One electron on the bare nuclei of C₄H₇FO (SMILES CC(C)C(=O)F)

The 13 nuclei of C₄H₇FO are fixed by this idealized Z-matrix, in bohr and degrees:
C1
C2 C1 2.9
C3 C2 2.9 C1 111
C4 C2 2.85 C1 110 C3 125
O5 C4 2.3 C2 125 C1 −155
F6 C4 2.55 C2 118 C1 25
H7 C1 2.05 C2 111 C3 −65
H8 C1 2.05 C2 111 C3 175
H9 C1 2.05 C2 111 C3 60
H10 C2 2.05 C1 109 H7 175
H11 C3 2.05 C2 111 C1 65
H12 C3 2.05 C2 111 C1 −60
H13 C3 2.05 C2 111 C1 −175
One nonrelativistic electron in ℝ³ has H = −½Δ − Σ Zᵢ/rᵢ in atomic units. We enclose the deepest levels of this ion, C₄H₇FO⁴⁷⁺.

Bounds are rounded outwards (lower ones down, upper ones up). Percentages come from the printed numbers.

Near a nucleus Z, the other 12 attract by Φ + U₁ + U₂ + …, where the multipole Uₗ has the angular mean square (Mₗrˡ)²/(2l+1), so M₁ is the field. Its 1s level should be near e = −Z²/2 − Φ. Distances are shown rounded, but all sums use them unrounded.
C1: Φ = 6/2.9 + 6/4.78 + 6/4.71 + 8/6.85 + 9/5.17 + 3×1/2.05 + 1/4.06 + 1/5.33 + 1/5.26 + 1/6.57 ≈ 9.745, so e ≈ −27.745. The fields, 0.71 from C2, 0.34 from F6, 0.27 from C4, 0.26 from C3 and 8 more, combine to M₁ = 1.38; M₂ = 0.236 and M₃ = 0.187.
C2: Φ = 2×6/2.9 + 6/2.85 + 8/4.58 + 9/4.63 + 6×1/4.11 + 1/2.05 ≈ 11.884, so e ≈ −29.884. The fields, 0.74 from C4, 0.71 from C1, 0.71 from C3, 0.42 from F6 and 8 more, combine to M₁ = 0.929; M₂ = 0.259 and M₃ = 0.254.
C3: Φ = 2×6/4.78 + 6/2.9 + 8/5.46 + 9/7.01 + 1/5.33 + 1/6.57 + 1/5.26 + 1/4.06 + 3×1/2.05 ≈ 9.567, so e ≈ −27.567. The fields, 0.71 from C2, 0.27 from O5, 0.26 from C4, 0.26 from C1 and 8 more, combine to M₁ = 1.36; M₂ = 0.242 and M₃ = 0.190.
C4: Φ = 6/4.71 + 6/2.85 + 6/4.78 + 8/2.3 + 9/2.55 + 2×1/5.19 + 1/6.50 + 1/3.93 + 1/5.26 + 1/6.55 + 1/5.30 ≈ 12.968, so e ≈ −30.968. The fields, 1.5 from O5, 1.4 from F6, 0.74 from C2, 0.27 from C1 and 8 more, combine to M₁ = 0.224; M₂ = 0.820 and M₃ = 0.474.
O5: Φ = 6/6.85 + 6/4.58 + 6/5.46 + 6/2.3 + 9/4.14 + 1/7.13 + 1/7.49 + 1/8.53 + 1/5.42 + 1/5.72 + 1/7.44 + 1/5.20 ≈ 9.147, so e ≈ −41.147. The fields, 1.1 from C4, 0.53 from F6, 0.29 from C2, 0.20 from C3 and 8 more, combine to M₁ = 2.15; M₂ = 0.620 and M₃ = 0.225.
F6: Φ = 6/5.17 + 6/4.63 + 6/7.01 + 6/2.55 + 8/4.14 + 1/5.38 + 1/4.76 + 1/7.16 + 1/5.51 + 1/7.26 + 1/8.62 + 1/7.80 ≈ 8.696, so e ≈ −49.196. The fields, 0.92 from C4, 0.47 from O5, 0.28 from C2, 0.22 from C1 and 8 more, combine to M₁ = 1.89; M₂ = 0.477 and M₃ = 0.154.

Cutting space into disjoint balls and their exterior, with Neumann conditions, lowers every level. For a nucleus alone in a ball of radius d, the slopes of hydrogen's regular s and p solutions at Zd give floors, in units of Z²: F (d = 1.1) has its first two levels above −0.501×81 and −0.142×81; O (d = 0.7) has its first two levels above −0.503×64 and −0.181×64; C (d = 0.8) has its first two levels above −0.509×36 and −0.193×36; H (d = 0.6) has no level under −2.557. In C4's ball the others attract by at most Σ Z/(distance − 0.8) ≈ 6/3.91 + 6/2.05 + 6/3.98 + 8/1.5 + 9/1.75 + 2×1/4.39 + 1/5.70 + 1/3.13 + 1/4.46 + 1/5.75 + 1/4.50, which rounds up to 18.1. The exterior's potential is harmonic, so it is lowest on some ball's surface. For each ball, here are that attraction, the floors under its first two levels, and the floor under the potential on its surface.
ball | others | first | second | surface
C1 | 12.7 | −31.1 | −19.7 | −20.2
C2 | 15.8 | −34.2 | −22.8 | −23.3
C3 | 12.4 | −30.8 | −19.4 | −19.9
C4 | 18.1 | −36.5 | −25.1 | −25.6
O5 | 11.4 | −43.6 | −23.0 | −22.9
F6 | 12.4 | −53.0 | −24.0 | −20.6
H10 (the worst H) | 14.3 | −16.9 | – | −16.0
So at most 6 levels lie under ρ = −25.6, set by C4's surface, and the ground energy is at least −53, against −1152 for the united atom.

With that count, Temple's lower bound lies about σ²/(−25.6 − e) under the energy of a trial function with variance σ². A plain 1s has σ² ≈ M₁²/Z² + 9M₂²/2Z⁴ + 45M₃²/Z⁶. The factor 1 + Σ Uₗ(1/(lZ²) + r/((l+1)Z)), over l ≤ L, cancels those multipoles and gains about 9M₁²/4Z⁴ + 15M₂²/2Z⁶ + 525M₃²/8Z⁸.
C1: σ² ≈ 1.38²/36 + 0.236²/288 + 0.187²/1037 ≈ 0.053, and with every remainder bounded it is at most 0.054, costing 0.054/2.15 = 0.025. Polarizing gains 0.0033 + 9.0×10⁻⁶ + 1.4×10⁻⁶, and leaves σ² ≤ 0.00053, 0.00016, 0.00012 for L = 1, 2, 3.
C2: σ² ≈ 0.929²/36 + 0.259²/288 + 0.254²/1037 ≈ 0.024, and with every remainder bounded it is at most 0.025, costing 0.025/4.28 = 0.0058. Polarizing gains 0.0015 + 1.1×10⁻⁵ + 2.5×10⁻⁶, and leaves σ² ≤ 0.00034, 0.00011, 2.8×10⁻⁵ for L = 1, 2, 3.
C3: σ² ≈ 1.36²/36 + 0.242²/288 + 0.190²/1037 ≈ 0.052, and with every remainder bounded it is at most 0.053, costing 0.053/1.97 = 0.027. Polarizing gains 0.0032 + 9.4×10⁻⁶ + 1.4×10⁻⁶, and leaves σ² ≤ 0.00054, 0.00016, 0.00011 for L = 1, 2, 3.
C4: σ² ≈ 0.224²/36 + 0.820²/288 + 0.474²/1037 ≈ 0.0039, and with every remainder bounded it is at most 0.0042, costing 0.0042/5.37 = 0.00078. Polarizing gains 8.7×10⁻⁵ + 0.00011 + 8.8×10⁻⁶, and leaves σ² ≤ 0.0027, 0.00030, 3.3×10⁻⁵ for L = 1, 2, 3.
O5: σ² ≈ 2.15²/64 + 0.620²/910 + 0.225²/5825 ≈ 0.073, and with every remainder bounded it is at most 0.073, costing 0.073/15.5 = 0.0047. Polarizing gains 0.0025 + 1.1×10⁻⁵ + 2.0×10⁻⁷, and leaves σ² ≤ 0.00067, 6.6×10⁻⁵, 5.2×10⁻⁵ for L = 1, 2, 3.
F6: σ² ≈ 1.89²/81 + 0.477²/1458 + 0.154²/11810 ≈ 0.044, and with every remainder bounded it is at most 0.045, costing 0.045/23.6 = 0.0019. Polarizing gains 0.0012 + 3.2×10⁻⁶ + 3.6×10⁻⁸, and leaves σ² ≤ 0.00023, 1.5×10⁻⁵, 1.2×10⁻⁵ for L = 1, 2, 3.

Lehmann's method treats the 6 functions together: if (H−λ)(H−ρ) is negative on the span of m of them, m levels lie between λ and ρ. Terms between sites are bounded by Cauchy–Schwarz. This and Ritz's upper bounds take 0.8 s of interval arithmetic. The table has each level's enclosure without polarization, its widths before rounding as L grows, and the best enclosure.
level | near | L=0 | widths at L=1, 2, 3 | best | width/Φ
1 | F6 | [−49.1980, −49.1961] | 9×10⁻⁶, 5×10⁻⁷, 4×10⁻⁷ | [−49.1973372, −49.1973367] | 6×10⁻⁶%
2 | O5 | [−41.1513, −41.1465] | 4×10⁻⁵, 4×10⁻⁶, 3×10⁻⁶ | [−41.149130, −41.149126] | 4×10⁻⁵%
3 | C4 | [−30.96880, −30.96802] | 0.0005, 6×10⁻⁵, 7×10⁻⁶ | [−30.968233, −30.968224] | 7×10⁻⁵%
4 | C2 | [−29.8893, −29.8835] | 8×10⁻⁵, 2×10⁻⁵, 6×10⁻⁶ | [−29.885054, −29.885047] | 6×10⁻⁵%
5 | C1 | [−27.771, −27.745] | 0.0002, 7×10⁻⁵, 5×10⁻⁵ | [−27.74850, −27.74844] | 0.0006%
6 | C3 | [−27.594, −27.567] | 0.0003, 7×10⁻⁵, 5×10⁻⁵ | [−27.57045, −27.57039] | 0.0006%

The C levels spread over at least 3.39, from C4 up to C3. To more digits C1's e is in [−27.7451227, −27.7451226], so level 5 lies between 0.00331 and 0.00338 below it. The balls' −53 was 7.7% too low.